A lower bound worked in full for H₂SiSH⁻, (4e, 4o)

The model geometry is Cs, with these bond lengths in Å: Si–S 2.29; Si–H1, Si–H2 1.55; S–H3 1.35. Angles: H1–Si–S 95°, H3–S–Si 97°. Dihedral: H1–Si–S–H3 134°. H is the Coulomb Hamiltonian of 4 electrons in the 4 natural orbitals of a ¹A′ CASSCF/cc-pVDZ solution, with 15 inner orbitals (12 a′, 3 a″) kept full.

Orbitals (Cs labels; main atomic weights):
1 (a′): σ(Si–H); H1/H2 1s 53%, Si 3p 40%
2 (a″): σ(Si–H); H1/H2 1s 62%, Si 3p 36%
3 (a′): σ*(Si–H); H1/H2 1s 42%, Si 3p 32%
4 (a″): σ*(Si–H); Si 3p 55%, H1/H2 1s 36%

With E_pq = Σ_σ a†_pσ a_qσ, and leaving out the constant energy of the nuclei and inner orbitals, H = Σ h_pq E_pq + ½ Σ (pq|rs)(E_pq E_rs − δ_qr E_ps). The integrals below, rounded to whole millihartrees (mEh), define this finite model, whose lower bounds say nothing about the continuum. Those not related to them by permutation symmetry are zero.
h₁₁ = −1383, h₂₂ = −1290, h₃₃ = −740, h₄₄ = −676, h₁₃ = −16, h₂₄ = 91
(11|11) = 422, (22|22) = 405, (33|33) = 460, (44|44) = 401, (11|22) = 400, (11|33) = 427, (11|44) = 380, (22|33) = 412, (22|44) = 388, (33|44) = 406
(12|12) = 134, (13|13) = 77, (14|14) = 53, (23|23) = 76, (24|24) = 78, (34|34) = 121
(11|13) = 17, (11|24) = −53, (12|14) = −63, (12|23) = 78, (12|34) = −117, (13|22) = 39, (13|24) = −61, (13|33) = 30, (13|44) = 35, (14|23) = −61, (14|34) = 68, (22|24) = −48, (23|34) = −83, (24|33) = −65, (24|44) = −35

Enclose its lowest singlet energy E by a trial state and a certificate short enough to check.

Energy bounds are rounded outwards (lower ones down, upper ones up), and floors on eigenvalues and the certificate's constant are rounded down. Gaps come from the printed energies.

The determinant Φ with occupations |2200⟩ has E₀ = 2h₁₁ + 2h₂₂ + (11|11) + (22|22) + 4(11|22) − 2(12|12) = −3187. These orthogonal functions have its spin:
E₄₂²Φ/2, with coupling to Φ (24|24) = 78, lies −2h₂₂ + 2h₄₄ − (22|22) + (44|44) − 4(11|22) + 4(11|44) + 2(12|12) − 2(14|14) = 1306 above it
E₃₁²Φ/2, with coupling to Φ (13|13) = 77, lies −2h₁₁ + 2h₃₃ − (11|11) + (33|33) − 4(11|22) + 4(22|33) + 2(12|12) − 2(23|23) = 1488 above it
E₃₂E₄₁Φ, with squared norm 4 and coupling to Φ −2(13|24) + 4(14|23) = −122
E₃₂²Φ/2, with coupling to Φ (23|23) = 76
E₄₁²Φ/2, with coupling to Φ (14|14) = 53
On Φ and these, H − E₀ has the lower triangle [0; 78, 1306; 77, 0, 1488; −122, 356, 356, 5740; 76, 121, 134, −10, 1377; 53, 134, 121, −10, 0, 1457]. The coefficients 1, −0.06, −0.05, 0.03, −0.04, −0.03 give E ≤ −3187 − 16.8833/1.0122 ≤ −3203.67. Full CI, which is numerically exact, gives E ≤ −3214.144, so the correlation energy E₀ − E is 27.144 mEh.

On 4 electrons, H is a sum over pairs of K = (h + h′)/3 + v, where h and h′ act on the pair's two electrons and v is their repulsion. A singlet has on average 3 singlet and 3 triplet pairs. Each costs at least K's lowest eigenvalue for its spin (the D condition). The normalized pair 11 has 2×(−1383)/3 + 422 = −500.0, and 12 has (−1383 − 1290)/3 + 400 ± 134. Here are K's blocks, as rounded lower triangles, each with a floor on its eigenvalues that was proved by exact elimination.
Singlet 11, 13, 22, 24, 33, 44: [−500.0; 16.5, −203.7; 134.0, 110.3, −455.0; −89.1, −178.0, −25.0, −189.3; 77.0, 34.9, 76.0, −117.4, −33.3; 53.0, 96.2, 78.0, −6.6, 121.0, −49.7] ≥ −637.2
Singlet 12, 14, 23, 34: [−357.0; −85.7, −253.3; 111.7, −178.0, −188.7; −122.0, 97.7, −117.7, 55.0] ≥ −421.1
Triplet 12, 14, 23, 34: [−625.0; 40.3, −359.3; 44.3, −56.0, −340.7; 0, −38.3, −48.3, −187.0] ≥ −640.9
Triplet 13, 24: [−357.7; −56.0, −345.3] ≥ −407.9
So E ≥ −3×637.2 − 3×640.9 = −3834.3, a gap of 2285% of the correlation energy.

Holes give the Q condition. The full shell has the Fock elements F₁₁ = −1383 + 422 + 2×400 − 134 + 2×427 − 77 + 2×380 − 53 = 1189, F₂₂ = −1290 + 405 + 2×400 − 134 + 2×412 − 76 + 2×388 − 78 = 1227, F₃₃ = −740 + 460 + 2×427 − 77 + 2×412 − 76 + 2×406 − 121 = 1936, F₄₄ = −676 + 401 + 2×380 − 53 + 2×388 − 78 + 2×406 − 121 = 1821, F₁₃ = 33 and F₂₄ = −82, and the energy tr(h + F) = 2084. Its 4 holes have −F for h and the same repulsion, and form 3 singlet and 3 triplet pairs.
Singlet 11, 13, 22, 24, 33, 44: [−370.7; 8.5, −537.7; 134.0, 110.3, −413.0; −89.1, −178.0, −29.2, −550.0; 77.0, 26.9, 76.0, −117.4, −830.7; 53.0, 96.2, 78.0, −10.8, 121.0, −813.0] ≥ −975.7
Singlet 12, 14, 23, 34: [−271.3; −88.7, −570.3; 106.0, −178.0, −566.3; −122.0, 92.0, −120.7, −725.3] ≥ −797.7
Triplet 12, 14, 23, 34: [−539.3; 37.3, −676.3; 50.0, −56.0, −718.3; 0, −44.0, −45.3, −967.3] ≥ −985.4
Triplet 13, 24: [−691.7; −56.0, −706.0] ≥ −755.4
So E ≥ 2084 − 3×975.7 − 3×985.4 = −3799.3, a gap of 2156%.

Subtracting squares first does better. Let γ_pq = ⟨E_pq⟩ and Γ_pq,rs = Σ_στ ⟨a†_pσ a†_qτ a_sτ a_rσ⟩ = Γ_qp,sr = Γ_rs,pq in a real state, so that ⟨H⟩ = Σ h_pq γ_pq + ½ Σ (pr|qs) Γ_pq,rs. ‖B‖² is ⟨B†B⟩ summed over any spin components, P†_pq = a†_p↑a†_q↓ + a†_q↑a†_p↓ (one term if p = q), and σ_pq = a†_p σ a_q with Pauli's matrices.
s₁ = ‖P†₁₂ + 0.44P†₂₃ − 0.35P†₁₄ − 0.1P†₃₄‖² = 2.6522 − 1.1225γ₁₁ − 1.1936γ₂₂ − 0.2036γ₃₃ − 0.1325γ₄₄ − 0.95γ₁₃ + 0.788γ₂₄ + Γ₁₂,₁₂ + Γ₁₂,₂₁ + 0.1225Γ₁₄,₁₄ + 0.1225Γ₁₄,₄₁ + 0.1936Γ₂₃,₂₃ + 0.1936Γ₂₃,₃₂ + 0.01Γ₃₄,₃₄ + 0.01Γ₃₄,₄₃ − 0.7Γ₁₂,₁₄ + 0.88Γ₁₂,₂₃ + 0.88Γ₁₂,₃₂ − 0.2Γ₁₂,₃₄ − 0.7Γ₁₂,₄₁ − 0.2Γ₁₂,₄₃ − 0.308Γ₁₄,₂₃ − 0.308Γ₁₄,₃₂ + 0.07Γ₁₄,₃₄ + 0.07Γ₁₄,₄₃ − 0.088Γ₂₃,₃₄ − 0.088Γ₂₃,₄₃
s₂ = ‖P†₂₂ + 0.78P†₁₁ + 0.11P†₃₃ + 0.09P†₄₄‖² = 1.6286 − 0.6084γ₁₁ − γ₂₂ − 0.0121γ₃₃ − 0.0081γ₄₄ + 0.3042Γ₁₁,₁₁ + 0.5Γ₂₂,₂₂ + 0.00605Γ₃₃,₃₃ + 0.00405Γ₄₄,₄₄ + 0.78Γ₁₁,₂₂ + 0.0858Γ₁₁,₃₃ + 0.0702Γ₁₁,₄₄ + 0.11Γ₂₂,₃₃ + 0.09Γ₂₂,₄₄ + 0.0099Γ₃₃,₄₄
s₃ = ‖P†₁₃ + 0.98P†₂₂ − 0.74P†₂₄ + 0.09P†₄₄‖² = 4.0637 − γ₁₁ − 1.508γ₂₂ − γ₃₃ − 0.5557γ₄₄ + 1.5836γ₂₄ + Γ₁₃,₁₃ + Γ₁₃,₃₁ + 0.4802Γ₂₂,₂₂ + 0.5476Γ₂₄,₂₄ + 0.5476Γ₂₄,₄₂ + 0.00405Γ₄₄,₄₄ + 1.96Γ₁₃,₂₂ − 1.48Γ₁₃,₂₄ − 1.48Γ₁₃,₄₂ + 0.18Γ₁₃,₄₄ − 1.4504Γ₂₂,₂₄ + 0.0882Γ₂₂,₄₄ − 0.1332Γ₂₄,₄₄
s₄ = ‖P†₁₁ − 0.64P†₂₄ + 0.57P†₁₃ + 0.09P†₃₃‖² = 2.4771 − 1.3249γ₁₁ − 0.4096γ₂₂ − 0.333γ₃₃ − 0.4096γ₄₄ − 1.2426γ₁₃ + 0.5Γ₁₁,₁₁ + 0.3249Γ₁₃,₁₃ + 0.3249Γ₁₃,₃₁ + 0.4096Γ₂₄,₂₄ + 0.4096Γ₂₄,₄₂ + 0.00405Γ₃₃,₃₃ + 1.14Γ₁₁,₁₃ − 1.28Γ₁₁,₂₄ + 0.09Γ₁₁,₃₃ − 0.7296Γ₁₃,₂₄ + 0.1026Γ₁₃,₃₃ − 0.7296Γ₁₃,₄₂ − 0.1152Γ₂₄,₃₃
s₅ = ‖σ₃₃ + 0.78σ₄₄‖² = 3γ₃₃ + 1.8252γ₄₄ − 3Γ₃₃,₃₃ − 1.56Γ₃₄,₃₄ − 3.12Γ₃₄,₄₃ − 1.8252Γ₄₄,₄₄
s₆ = ‖σ₁₁ + 0.74σ₂₂‖² = 3γ₁₁ + 1.6428γ₂₂ − 3Γ₁₁,₁₁ − 1.48Γ₁₂,₁₂ − 2.96Γ₁₂,₂₁ − 1.6428Γ₂₂,₂₂
s₇ = ‖σ₄₃ + 0.99σ₃₄‖² = 3γ₃₃ + 2.9403γ₄₄ − 3.9602Γ₃₄,₃₄ − 1.9801Γ₃₄,₄₃ − 5.94Γ₃₃,₄₄
s₈ = ‖σ₁₃ − 0.66σ₂₄ − 0.11σ₃₁ + 0.1σ₄₂‖² = 0.0363γ₁₁ + 0.03γ₂₂ + 3γ₃₃ + 1.3068γ₄₄ − 2.0242Γ₁₃,₁₃ − 1.0121Γ₁₃,₃₁ − 0.8912Γ₂₄,₂₄ − 0.4456Γ₂₄,₄₂ + 0.66Γ₁₁,₃₃ − 0.3452Γ₁₂,₃₄ − 0.6904Γ₁₂,₄₃ + 2.684Γ₁₄,₂₃ + 1.342Γ₁₄,₃₂ + 0.396Γ₂₂,₄₄
s₉ = ‖E₂₄ + 0.08E₄₂ − 0.07E₃₁‖² = 0.0049γ₁₁ + 0.0064γ₂₂ + γ₄₄ + 0.0049Γ₁₃,₃₁ + 1.0064Γ₂₄,₄₂ − 0.14Γ₁₂,₃₄ − 0.0112Γ₁₄,₃₂ + 0.16Γ₂₂,₄₄

In ⟨H⟩ − 163s₁ − 164s₂ − 72s₃ − 87s₄ − 65.1s₅ − 10.2s₆ − 45.7s₇ − 7s₈ − 16.2s₉, these coefficients change:
constant: −2.6522×163 − 1.6286×164 − 4.0637×72 − 2.4771×87 ≥ −1207.5
γ₁₁: −1383 + 1.1225×163 + 0.6084×164 + 72 + 1.3249×87 − 3×10.2 − 0.0363×7 − 0.0049×16.2 ≈ −943.92
γ₂₂: −1290 + 1.1936×163 + 164 + 1.508×72 + 0.4096×87 − 1.6428×10.2 − 0.03×7 − 0.0064×16.2 ≈ −804.3
γ₃₃: −740 + 0.2036×163 + 0.0121×164 + 72 + 0.333×87 − 3×65.1 − 3×45.7 − 3×7 ≈ −957.26
γ₄₄: −676 + 0.1325×163 + 0.0081×164 + 0.5557×72 + 0.4096×87 − 1.8252×65.1 − 2.9403×45.7 − 1.3068×7 − 16.2 ≈ −855.97
γ₁₃: −32 + 0.95×163 + 1.2426×87 ≈ 230.96
γ₂₄: 182 − 0.788×163 − 1.5836×72 ≈ −60.46
Γ₁₁,₁₁: 211 − 0.3042×164 − 0.5×87 + 3×10.2 ≈ 148.21
Γ₁₂,₁₂: 400 − 163 + 1.48×10.2 ≈ 252.1
Γ₁₂,₂₁: 134 − 163 + 2.96×10.2 ≈ 1.19
Γ₁₃,₁₃: 427 − 72 − 0.3249×87 + 2.0242×7 ≈ 340.9
Γ₁₃,₃₁: 77 − 72 − 0.3249×87 + 1.0121×7 − 0.0049×16.2 ≈ −16.26
Γ₁₄,₁₄: 380 − 0.1225×163 ≈ 360.03
Γ₁₄,₄₁: 53 − 0.1225×163 ≈ 33.03
Γ₂₂,₂₂: 202.5 − 0.5×164 − 0.4802×72 + 1.6428×10.2 ≈ 102.68
Γ₂₃,₂₃: 412 − 0.1936×163 ≈ 380.44
Γ₂₃,₃₂: 76 − 0.1936×163 ≈ 44.44
Γ₂₄,₂₄: 388 − 0.5476×72 − 0.4096×87 + 0.8912×7 ≈ 319.18
Γ₂₄,₄₂: 78 − 0.5476×72 − 0.4096×87 + 0.4456×7 − 1.0064×16.2 ≈ −10.25
Γ₃₃,₃₃: 230 − 0.00605×164 − 0.00405×87 + 3×65.1 ≈ 423.96
Γ₃₄,₃₄: 406 − 0.01×163 + 1.56×65.1 + 3.9602×45.7 ≈ 686.91
Γ₃₄,₄₃: 121 − 0.01×163 + 3.12×65.1 + 1.9801×45.7 ≈ 412.97
Γ₄₄,₄₄: 200.5 − 0.00405×164 − 0.00405×72 + 1.8252×65.1 ≈ 318.36
Γ₁₁,₁₃: 34 − 1.14×87 = −65.18
Γ₁₁,₂₂: 134 − 0.78×164 = 6.08
Γ₁₁,₂₄: −126 + 1.28×87 = −14.64
Γ₁₁,₃₃: 77 − 0.0858×164 − 0.09×87 − 0.66×7 ≈ 50.48
Γ₁₁,₄₄: 53 − 0.0702×164 ≈ 41.49
Γ₁₂,₁₄: −106 + 0.7×163 = 8.1
Γ₁₂,₂₃: 156 − 0.88×163 = 12.56
Γ₁₂,₃₂: 78 − 0.88×163 = −65.44
Γ₁₂,₃₄: −122 + 0.2×163 + 0.3452×7 + 0.14×16.2 ≈ −84.72
Γ₁₂,₄₁: −126 + 0.7×163 = −11.9
Γ₁₂,₄₃: −122 + 0.2×163 + 0.6904×7 ≈ −84.57
Γ₁₃,₂₂: 156 − 1.96×72 = 14.88
Γ₁₃,₂₄: −234 + 1.48×72 + 0.7296×87 ≈ −63.96
Γ₁₃,₃₃: 60 − 0.1026×87 ≈ 51.07
Γ₁₃,₄₂: −122 + 1.48×72 + 0.7296×87 ≈ 48.04
Γ₁₃,₄₄: 136 − 0.18×72 = 123.04
Γ₁₄,₂₃: −234 + 0.308×163 − 2.684×7 ≈ −202.58
Γ₁₄,₃₂: −122 + 0.308×163 − 1.342×7 + 0.0112×16.2 ≈ −81.01
Γ₁₄,₃₄: 70 − 0.07×163 = 58.59
Γ₁₄,₄₃: 136 − 0.07×163 = 124.59
Γ₂₂,₂₄: −96 + 1.4504×72 ≈ 8.43
Γ₂₂,₃₃: 76 − 0.11×164 = 57.96
Γ₂₂,₄₄: 78 − 0.09×164 − 0.0882×72 − 0.396×7 − 0.16×16.2 ≈ 51.53
Γ₂₃,₃₄: −166 + 0.088×163 ≈ −151.66
Γ₂₃,₄₃: −130 + 0.088×163 ≈ −115.66
Γ₂₄,₃₃: −166 + 0.1152×87 ≈ −155.98
Γ₂₄,₄₄: −70 + 0.1332×72 ≈ −60.41
Γ₃₃,₄₄: 121 − 0.0099×164 + 5.94×45.7 ≈ 390.83
Sharing each, unrounded, among its equal moments gives new integrals, and a new K.
Singlet 11, 13, 22, 24, 33, 44: [−332.86; 8.35, −309.08; 6.08, 10.52, −330.84; −10.35, −7.96, −8.29, −244.49; 50.48, 90.55, 57.96, −110.29, 209.74; 41.49, 87.00, 51.53, −56.97, 390.83, 66.08] ≥ −338.14
Singlet 12, 14, 23, 34: [−329.45; −11.98, −206.90; 12.05, −141.80, −162.30; −84.64, 130.08, −143.73, 495.47] ≥ −338.13
Triplet 12, 14, 23, 34: [−331.84; −0.08, −272.96; 0.51, −60.79, −251.19; −0.07, 5.49, −7.92, −330.47] ≥ −331.86
Triplet 13, 24: [−276.56; −56.00, −224.00] ≥ −312.15
So E ≥ −1207.5 − 3×338.14 − 3×331.86 = −3217.50, a gap of 12%, and with the short trial state −3217.50 ≤ E ≤ −3203.67.

What each square buys, with the weights optimized afresh each time:
square | E ≥ with those up to it | E ≥ with all but it
s₁ | −3523 | −3573
s₂ | −3317.7 | −3469
s₃ | −3266.9 | −3278.2
s₄ | −3239.6 | −3264.3
s₅ | −3230.8 | −3227.7
s₆ | −3223.0 | −3228.2
s₇ | −3217.8 | −3222.3
s₈ | −3217.1 | −3217.8
s₉ | −3216.6 | −3217.1

A semidefinite program over all squares of aa, a†a† and a†a (DQG) certifies −3214.544 (a gap of 1.5%, in 0.06 s). Adding T1 and T2′, the sums of two squares of cubic operators whose three-electron terms cancel, gives −3214.145 (exact but for rounding).